Superlattice of three kinds of layer, with ε₁, ε₂, ε₃, ε₄, ε₅ and ε₆

An infinite stack has layers of kinds A, B and C. A bracket is 1 if the layers that end at i match it, forwards or backwards, and 0 otherwise, where a dot matches any layer. The energy is the sum over i of w = ε₁[C] + ε₂[AB] + ε₃[AC] + ε₄[BC] + ε₅[A.A] + ε₆[ACB]. Bound the least energy per layer, E₀, over all sequences, for (ε₁, ε₂, ε₃, ε₄, ε₅, ε₆) = (2, −2, 3, 3, 2, 2), (−5, −8, 4, −5, 6, 5) and (−1, 4, −3, −3, 4, −4).

A sequence is a walk v → v′ on 9 states, the last two symbols, and w(x) is the cost of appending x. For any function u, u(v′) − u(v) telescopes, so E₀ ≥ min [w + u(v′) − u(v)] over all steps. Any cycle's mean cost is an upper bound, and the best u reaches the minimum mean cycle.

For (2, −2, 3, 3, 2, 2), no step is cheaper than appending B to AA, so E₀ ≥ −2. Let fₖ(v) = min [w + fₖ₋₁(v′)], with f₀ = 0, be the least cost of k steps from v.

v | w(A) | w(B) | w(C) | f₁ | f₂ | f₃ | f₄
AA | 2 | −2 | 5 | −2 | −2 | −4 | −6
AB | 0 | 0 | 5 | 0 | −2 | −4 | −4
AC | 5 | 5 | 2 | 2 | 3 | 1 | 1
BA | 0 | −2 | 5 | −2 | −2 | −4 | −6
BB | −2 | 0 | 5 | −2 | −4 | −4 | −6
BC | 5 | 3 | 2 | 2 | 1 | −1 | −1
CA | 0 | −2 | 5 | −2 | −2 | −4 | −6
CB | −2 | 0 | 5 | −2 | −4 | −4 | −6
CC | 3 | 3 | 2 | 2 | 1 | −1 | −1

Cutting the walk into free pieces of k steps gives E₀ ≥ min fₖ/k = −2, −2, −4/3, −3/2. Karp's algorithm finds the cycle (ABB), which gives E₀ ≤ −4/3, leaving gaps of 11%, 11%, 0, 2.6%. Gaps are relative to the full range of the energy per layer, from the minimum to the maximum mean cycle, 19/3. Take u = min [fₖ + (4/3)k] over k = 0 to 4. Then no excess Δ = w + u(v′) − u(v) + 4/3 is negative:

v | u | Δ(A) | Δ(B) | Δ(C)
AA | −2/3 | 10/3 | 0 | 7
AB | 0 | 2/3 | 0 | 19/3
AC | 0 | 17/3 | 5 | 10/3
BA | −2/3 | 4/3 | 0 | 7
BB | −4/3 | 0 | 4/3 | 23/3
BC | 0 | 17/3 | 3 | 10/3
CA | −2/3 | 4/3 | 0 | 7
CB | −4/3 | 0 | 4/3 | 23/3
CC | 0 | 11/3 | 3 | 10/3

Δ vanishes along BB → BA → AB → BB, which repeats (ABB), so E₀ = 2ε₂/3 = −4/3. No other cycle ties. A cheapest fault, …(ABB) ABABB (ABB)…, pays 2/3 on AB → BA. Now vary ε₄ alone. As E₀ is concave, certificates at the crossings and limits (not shown) prove the whole table.

a ground state | E₀ | range
(BC) | 1 + ε₄ | ε₄ ≤ −3
(ABCB) | (ε₄ − 1)/2 | −3 ≤ ε₄ ≤ −5/3
(ABB) | −4/3 | ε₄ ≥ −5/3

For (−5, −8, 4, −5, 6, 5), no step is cheaper than appending C to AB, so E₀ ≥ −5 − 5 = −10.

v | w(A) | w(B) | w(C) | f₁ | f₂ | f₃ | f₄
AA | 6 | −8 | −1 | −8 | −18 | −23 | −33
AB | −2 | 0 | −10 | −10 | −15 | −25 | −31
AC | 10 | 0 | −5 | −5 | −10 | −20 | −26
BA | 0 | −8 | −1 | −8 | −18 | −23 | −33
BB | −8 | 0 | −10 | −10 | −16 | −26 | −31
BC | 9 | −5 | −5 | −5 | −15 | −21 | −31
CA | 0 | −8 | −1 | −8 | −18 | −23 | −33
CB | −8 | 0 | −10 | −10 | −16 | −26 | −31
CC | 4 | −5 | −5 | −5 | −15 | −21 | −31

So E₀ ≥ min fₖ/k = −10, −9, −26/3, −33/4. Karp's algorithm finds the cycle (ABCB), which gives E₀ ≤ −31/4, leaving gaps of 16%, 9.1%, 6.7%, 3.6%. Gaps are relative to the full range, 55/4. Take u = min [fₖ + (31/4)k] over k = 0 to 4. Then no excess Δ = w + u(v′) − u(v) + 31/4 is negative:

v | u | Δ(A) | Δ(B) | Δ(C)
AA | −5/2 | 55/4 | 0 | 37/4
AB | −9/4 | 11/2 | 29/4 | 0
AC | 0 | 61/4 | 5 | 11/4
BA | −5/2 | 31/4 | 0 | 37/4
BB | −11/4 | 0 | 31/4 | 1/2
BC | 0 | 57/4 | 0 | 11/4
CA | −5/2 | 31/4 | 0 | 37/4
CB | −11/4 | 0 | 31/4 | 1/2
CC | 0 | 37/4 | 0 | 11/4

Δ vanishes along CB → BA → AB → BC → CB, which repeats (ABCB), so E₀ = (ε₁ + 2ε₂ + 2ε₄)/4 = −31/4. No other cycle ties. A cheapest fault, …(ABCB) CB (ABCB)…, pays 1/2 on CB → BC. Now vary ε₄ alone.

a ground state | E₀ | range
(BC) | (2ε₄ − 5)/2 | ε₄ ≤ −11/2
(ABCB) | (2ε₄ − 21)/4 | −11/2 ≤ ε₄ ≤ −1/6
(ABB) | −16/3 | ε₄ ≥ −1/6

For (−1, 4, −3, −3, 4, −4), no step is cheaper than appending B to AC, so E₀ ≥ −3 − 4 = −7.

v | w(A) | w(B) | w(C) | f₁ | f₂ | f₃ | f₄
AA | 4 | 4 | −4 | −4 | −11 | −15 | −22
AB | 8 | 0 | −4 | −4 | −11 | −15 | −22
AC | 1 | −7 | −1 | −7 | −11 | −18 | −22
BA | 0 | 4 | −4 | −4 | −11 | −15 | −22
BB | 4 | 0 | −4 | −4 | −11 | −15 | −22
BC | −7 | −3 | −1 | −7 | −11 | −18 | −22
CA | 0 | 4 | −4 | −4 | −11 | −15 | −22
CB | 4 | 0 | −4 | −4 | −11 | −15 | −22
CC | −3 | −3 | −1 | −3 | −7 | −14 | −18

So E₀ ≥ min fₖ/k = −7, −11/2, −6, −11/2. Karp's algorithm finds the cycle (ACBC), which gives E₀ ≤ −11/2, leaving gaps of 13%, 0, 4.3%, 0. Gaps are relative to the full range, 23/2. Take u = min [fₖ + (11/2)k] over k = 0 to 4. Then no excess Δ = w + u(v′) − u(v) + 11/2 is negative:

v | u | Δ(A) | Δ(B) | Δ(C)
AA | 0 | 19/2 | 19/2 | 0
AB | 0 | 27/2 | 11/2 | 0
AC | −3/2 | 8 | 0 | 6
BA | 0 | 11/2 | 19/2 | 0
BB | 0 | 19/2 | 11/2 | 0
BC | −3/2 | 0 | 4 | 6
CA | 0 | 11/2 | 19/2 | 0
CB | 0 | 19/2 | 11/2 | 0
CC | 0 | 5/2 | 5/2 | 9/2

Δ vanishes along BC → CA → AC → CB → BC, which repeats (ACBC), so E₀ = (ε₁ + ε₃ + ε₄ + ε₆)/2 = −11/2. No other cycle ties. A cheapest fault, …(ACBC) BC (ACBC)…, pays 4 on BC → CB. Now vary ε₄ alone.

a ground state | E₀ | range
(BC) | (2ε₄ − 1)/2 | ε₄ ≤ −7
(ACBC) | (ε₄ − 8)/2 | −7 ≤ ε₄ ≤ 8/3
(ACC) | −8/3 | ε₄ ≥ 8/3